40 electrons with spin and two valleys in a two-dimensional parabolic dot

N = 40 electrons with spin and two valleys have H = Σ½(pᵢ² + rᵢ²) + ΣV(rᵢⱼ) on ℝ², in oscillator units, with V = 2/r for each of 780 pair distances r. E is the ground-state energy.

Bounds are rounded outwards (lower ones down, upper ones up), and the constants in the tangent and Onsager bounds in the safe direction. Gaps come from the printed numbers.

Filling shells gives 4 × 1 + 8 × 2 + 12 × 3 + 16 × 4 = 120 for V = 0, of which 119 is internal. Keeping fractions x of the internal kinetic energy and y of the trap leaves 119√(xy).

Tangent: convexity in r² gives 1/r ≥ 3/(2 × 4.45) − r²/(2 × 4.45³). Over 780 pairs that uses 40 × 2/4.45³ ≤ 0.90785 of the trap, so E ≥ 1 + 119√0.09215 + 2340/4.45, at least 562.96.

Pairs: give them 0.7 of the kinetic energy and 0.97 of the trap, as 1.4p²/40 + 0.97r²/80 + 2/r each. Its levels are certified to be at least 0.7247 if even and 0.7266 if odd, and the Young diagram [4¹⁰] allows the most even pairs, (780 − 120)/2 = 330. So E ≥ 1 + 119√(0.3 × 0.03) + 330 × 0.7247 + 450 × 0.7266 ≥ 578.41. Giving them everything, as Hall and Post do, yields 578.91, which is better.

Onsager: centre a countercharge 40 on the centre of mass, ρ = 0, with surface density ∝ √(5.9² − ρ²). In the plane its potential is at least 30π(1 − ρ²/69.62)/5.9, and its self-energy is 480π/5.9. Spreading each electron on a sphere of radius 5.9/√120 costs at most √120/5.9. As field energy is positive, ΣV + 0.91780 × ½Σρᵢ² ≥ 2 × (383.380 − 74.268) up to rounding, so E ≥ 1 + 119√0.08220 + 618.224, at least 653.34.

From above, take the closed-shell determinant at internal frequency Ω. By relative quanta q, with 1/r in units of √(πΩ/2):
q | pairs | ⟨1/r⟩ | product
0 | 975/8 | 1 | 121.875
1 | 925/4 | 1/2 | 115.625
2 | 1035/8 | 1/2 | 64.688
3 | 325/2 | 3/8 | 60.938
4 | 525/8 | 3/8 | 24.609
5 | 225/4 | 5/16 | 17.578
6 | 105/8 | 5/16 | 4.102
The sum is 409.415, so the energy is 1 + 59.5(Ω + 1/Ω) + 1026.251√Ω, and Ω = 0.23 gives E ≤ 765.56.

Relative to the shift 765.56 − 120, the gaps are 31% for the tangent, 29% for pairs and 17% for Onsager, so 653.34 ≤ E ≤ 765.56.

For other N:
N | free | tangent point | tangent bound | radius | Onsager | Ω | upper
20 | 44 | 3.6 | 175.57 | 4.75 | 188.80 | 0.27 | 237.52
39 | 116 | 4.4 | 539.62 | 5.85 | 624.84 | 0.23 | 733.75
41 | 125 | 4.5 | 586.90 | 5.95 | 682.64 | 0.23 | 798.40
80 | 340 | 5.6 | 1794.94 | 7.35 | 2201.96 | 0.2 | 2458.55